Power iteration with two-sided bounds for Rydberg atoms with blockade on a graph of six sites and seven bonds

The bonds ⟨ij⟩ are 1–2, 1–3, 2–4, 3–5, 3–6, 4–5, 4–6. Each atom is 0 or 1 (excited, at energy δ), and bonded atoms are never both excited. Each allowed flip has amplitude −g. Enclose the lowest eigenvalue E₀ for
  (a) g = 1; δ = 1
  (b) g = 3; δ = 2
  (c) g = 3; δ = 1

Bounds are rounded outwards (lower ones down, upper ones up). Percentages come from the rounded numbers as printed.

(a) No off-diagonal element is positive, so by Perron–Frobenius some ground state is nonnegative and has every symmetry. Up to the site permutations (5 6) and (1 2)(3 4), the amplitudes (with their weights) are ψ₁ on 000000 (1), ψ₂ on 100000 (2), ψ₃ on 001000 (2), ψ₄ on 000010 (2), ψ₅ on 100100 (2), ψ₆ on 100010 (4), ψ₇ on 001100 (1), ψ₈ on 000011 (1), ψ₉ on 100011 (2). The weight w counts the configurations that share an amplitude. H is symmetric for the squared norm Σ wψ², and ⟨H⟩ = Σ wψ(Hψ)/Σ wψ². On the amplitudes, H acts as
  (Hψ)₁ = −2ψ₂ − 2ψ₃ − 2ψ₄
  (Hψ)₂ = −ψ₁ + ψ₂ − ψ₅ − 2ψ₆
  (Hψ)₃ = −ψ₁ + ψ₃ − ψ₅ − ψ₇
  (Hψ)₄ = −ψ₁ + ψ₄ − 2ψ₆ − ψ₈
  (Hψ)₅ = −ψ₂ − ψ₃ + 2ψ₅
  (Hψ)₆ = −ψ₂ − ψ₄ + 2ψ₆ − ψ₉
  (Hψ)₇ = −2ψ₃ + 2ψ₇
  (Hψ)₈ = −2ψ₄ + 2ψ₈ − 2ψ₉
  (Hψ)₉ = −2ψ₆ − ψ₈ + 3ψ₉

For any positive ψ, E₀ lies between the least and the greatest ratio Hψ/ψ (Collatz–Wielandt), taken entry by entry. A well-chosen constant minus H amplifies the ground state. Apply 3 − H repeatedly, removing common factors. Each row gives valid bounds, rounded outwards, with the first entry that sets each, and the best are kept:
ψ | Hψ | least ratio | greatest ratio
(1, 1, 1, 1, 1, 1, 1, 1, 1) | (−6, −3, −2, −3, 0, −1, 0, −2, 0) | −6.0000 (ψ₁) | 0.0000 (ψ₅)
(9, 6, 5, 6, 3, 4, 3, 5, 3) | (−34, −14, −10, −16, −5, −7, −4, −8, −4) | −3.7778 (ψ₁) | −1.3333 (ψ₇)
(61, 32, 25, 34, 14, 19, 13, 23, 13) | (−182, −81, −63, −88, −29, −41, −24, −48, −22) | −2.9837 (ψ₁) | −1.6923 (ψ₉)
(365, 177, 138, 190, 71, 98, 63, 117, 61) | (−1010, −455, −361, −488, −173, −232, −150, −268, −130) | −2.7672 (ψ₁) | −2.1311 (ψ₉)
The last ψ has ⟨H⟩ = −986972/379769 ≤ −2.5988.

Hence −2.7672 ≤ E₀ ≤ −2.5988, a gap of 6.5% of the trial energy's depth below the best unsymmetrized configuration (at 0). Numerically (uncertified) E₀ ≈ −2.6080, so the lower bound has 95% of the slack.

(b) Now
  (Hψ)₁ = −6ψ₂ − 6ψ₃ − 6ψ₄
  (Hψ)₂ = −3ψ₁ + 2ψ₂ − 3ψ₅ − 6ψ₆
  (Hψ)₃ = −3ψ₁ + 2ψ₃ − 3ψ₅ − 3ψ₇
  (Hψ)₄ = −3ψ₁ + 2ψ₄ − 6ψ₆ − 3ψ₈
  (Hψ)₅ = −3ψ₂ − 3ψ₃ + 4ψ₅
  (Hψ)₆ = −3ψ₂ − 3ψ₄ + 4ψ₆ − 3ψ₉
  (Hψ)₇ = −6ψ₃ + 4ψ₇
  (Hψ)₈ = −6ψ₄ + 4ψ₈ − 6ψ₉
  (Hψ)₉ = −6ψ₆ − 3ψ₈ + 6ψ₉

Apply 5 − H repeatedly:
ψ | Hψ | least ratio | greatest ratio
(1, 1, 1, 1, 1, 1, 1, 1, 1) | (−18, −10, −7, −10, −2, −5, −2, −8, −3) | −18.0000 (ψ₁) | −2.0000 (ψ₅)
(23, 15, 12, 15, 7, 10, 7, 13, 8) | (−252, −120, −87, −138, −53, −74, −44, −86, −51) | −10.9566 (ψ₁) | −6.2857 (ψ₇)
(367, 195, 147, 213, 88, 124, 79, 151, 91) | (−3330, −1719, −1308, −1872, −674, −1001, −566, −1220, −651) | −9.0736 (ψ₁) | −7.1538 (ψ₉)
The last ψ has ⟨H⟩ = −4037080/467291 ≤ −8.6393.

Hence −9.0736 ≤ E₀ ≤ −8.6393, a gap of 5.0% of the trial energy's depth below the best unsymmetrized configuration (at 0). Numerically E₀ ≈ −8.6695, so the lower bound has 93% of the slack.

(c) Now
  (Hψ)₁ = −6ψ₂ − 6ψ₃ − 6ψ₄
  (Hψ)₂ = −3ψ₁ + ψ₂ − 3ψ₅ − 6ψ₆
  (Hψ)₃ = −3ψ₁ + ψ₃ − 3ψ₅ − 3ψ₇
  (Hψ)₄ = −3ψ₁ + ψ₄ − 6ψ₆ − 3ψ₈
  (Hψ)₅ = −3ψ₂ − 3ψ₃ + 2ψ₅
  (Hψ)₆ = −3ψ₂ − 3ψ₄ + 2ψ₆ − 3ψ₉
  (Hψ)₇ = −6ψ₃ + 2ψ₇
  (Hψ)₈ = −6ψ₄ + 2ψ₈ − 6ψ₉
  (Hψ)₉ = −6ψ₆ − 3ψ₈ + 3ψ₉

Apply 3 − H repeatedly:
ψ | Hψ | least ratio | greatest ratio
(1, 1, 1, 1, 1, 1, 1, 1, 1) | (−18, −11, −8, −11, −4, −7, −4, −10, −6) | −18.0000 (ψ₁) | −4.0000 (ψ₅)
(21, 14, 11, 14, 7, 10, 7, 13, 9) | (−234, −130, −94, −148, −61, −91, −52, −112, −72) | −11.1429 (ψ₁) | −7.4285 (ψ₇)
(297, 172, 127, 190, 82, 121, 73, 151, 99) | (−2934, −1691, −1229, −1880, −733, −1141, −616, −1432, −882) | −9.8948 (ψ₄) | −8.4383 (ψ₇)
The last ψ has ⟨H⟩ = −3587960/371579 ≤ −9.6559.

Hence −9.8948 ≤ E₀ ≤ −9.6559, a gap of 2.5% of the trial energy's depth below the best unsymmetrized configuration (at 0). Numerically E₀ ≈ −9.6671, so the lower bound has 95% of the slack.